Zero-range trimers of two neutrons in a spin singlet and a ²⁰C core

Two neutrons in a spin singlet and a ²⁰C core are at rest in the continuum, with orbital angular momentum L = 0. Units are MeV and fm, with ħ²/2m = 20.74 and 1.04. The n–²⁰C and n–n pairs have zero-range s-wave forces, which act only while the third particle's wave number q is below Λ = 10. The scattering length is a₁ = −3, −10, −40, ∞, 50, 15 or 6 for the first, with a₂ = −18.7. Enclose the trimers' energies E = −B.

Bounds and ranges are rounded outwards (lower ends down, upper ends up), with λ and each entry of Schur's maximum rounded up. Percentage excesses come from the printed bounds.

Counting levels. Below the dimer threshold, the number of levels under −B equals the number of eigenvalues above 1 of the Skorniakov–Ter-Martirosian kernel K(q, q′) on 0 < q < Λ (Birman–Schwinger). With k = ħ²/2m, a pair ij and its spectator l have kinetic energy κp² + νq², where κ = kᵢ + kⱼ and ν = kₗ + kᵢkⱼ/κ, and d(q) is the pair's inverse scattering amplitude. Passing a particle k from a pair κ to a pair κ′ contributes w/(π sin φ) times the Legendre function Q₀(z) = artanh(1/z), where sin φ = k/√(κκ′) and w counts the exchanges:
n–²⁰C has κ = 21.78 and ν ≈ 21.73, so d₁(q) = √(0.9977q² + 0.04591B) − 1/a₁;
n–n has κ = 41.48 and ν = 11.41, so d₂(q) = √(0.2751q² + 0.02411B) − 1/a₂;
w = 1 and sin φ ≈ 0.04775 give K₁₁ ≈ 6.666 Q₀[(21.78q² + 21.78q′² + B)/(2.08qq′)]/√(d₁(q) d₁(q′));
w = √2 and sin φ ≈ 0.6900 give K₁₂ ≈ 0.6524 Q₀[(41.48q² + 21.78q′² + B)/(41.48qq′)]/√(d₁(q) d₂(q′)).
K is symmetric, and its other blocks vanish. These decimals are rounded, and everything is calculated from the unrounded κ, ν and sin φ.

Scale invariance. At B = 1/a = 0 and without the cut-off, each block multiplies q^(is − 1/2) by 2w sinh(φs)/[s sin 2φ cosh(πs/2)], with q measured in units of √κ. At s = 0 these form the matrix [1.0015, 2.1563; 2.1563, 0], whose top eigenvalue is at most λ = 2.715. It falls to 1 at s₀ ∈ [1.11729, 1.11730], so when every a is infinite there is an Efimov tower, with energy ratios tending to exp(2π/s₀) ≈ 276.9. Since Q₀ is positive and falls as B grows, Schur's test rules out levels below −B if d(q) ≥ λq√(ν/κ) for all q < Λ. Take a₁ = −40. The worst q is Λ, so B ≤ max of κ(λΛ√(ν/κ) + 1/a)² − νΛ², that is of 13816 and 7207.

Sharper tests. A trace of K² or K⁴ below 1 also excludes levels. For two-sided bounds, K is interpolated at n Gauss points on each of about 6 panels (more at shallower depths). Analyticity bounds the error in the Hilbert–Schmidt norm by a δ ∝ 3⁻ⁿ, and no eigenvalue moves by more. For the lowest level:
test | B ≥ | B ≤ | its excess over the best lower bound | time
Schur's test | – | 13816 | 11877% | <0.01 s
tr K² < 1 | – | 206 | 79% | 0.06 s
tr K⁴ < 1 | – | 132 | 14% | 0.07 s
n = 7, δ ≈ 0.064 | 62 | 156 | 35% | 0.1 s
n = 10, δ ≈ 0.0024 | 114 | 117 | 1.4% | 0.1 s
n = 14, δ ≈ 2.9×10⁻⁵ | 115.33 | 115.38 | 0.022% | 0.1 s
n = 19, δ ≈ 1.2×10⁻⁷ | 115.3541 | 115.3545 | 0.00035% | 0.2 s
At that level K's largest eigenvalues in size are about 1.000, −0.628, 0.183, −0.123 and 0.036; all but the 1 are slack in the traces. The leading eigenvector is 61% n–²⁰C and 39% n–n. As the depth below threshold shrinks, the three highest eigenvalues rise (uncertified; the trace runs over all, unrounded):
depth | first | second | third | tr K²
10000 | 0.0440 | 0.00021 | 1.5×10⁻⁶ | 0.002711
1000 | 0.3900 | 0.0232 | 0.00180 | 0.2115
100 | 1.038 | 0.1994 | 0.0410 | 1.564
10 | 1.540 | 0.5140 | 0.1661 | 3.733
1 | 1.832 | 0.8261 | 0.3460 | 5.855
0.01 | 2.020 | 1.157 | 0.6306 | 8.295
0.0001 | 2.030 | 1.190 | 0.6811 | 8.640

The spectrum, with n = 19 (14 for the last column) and up to five levels. Depths are measured from the threshold.
a₁ | threshold B | depths of the levels | any other is shallower than
−3 | 0 | [98.65, 98.66] | 2×10⁻⁶
−10 | 0 | [111.1, 111.2]; [0.01926, 0.01927] | 2×10⁻⁶
−40 | 0 | [115.3, 115.4]; [0.1877, 0.1878] | 2×10⁻⁶
∞ | 0 | [116.7, 116.8]; [0.2686, 0.2687] | 2×10⁻⁶
50 | 0.008712 | [117.9, 118.0]; [0.3338, 0.3339]; [2.584×10⁻⁵, 2.586×10⁻⁵] | 2×10⁻⁶
15 | 0.09680 | [120.5, 120.6]; [0.4516, 0.4517] | 1×10⁻⁵
6 | 0.6050 | [125.9, 126.0]; [0.5590, 0.5592] | 6×10⁻⁵
At a₁ = −3, −10 and −40 the trimer is Borromean, as no pair binds.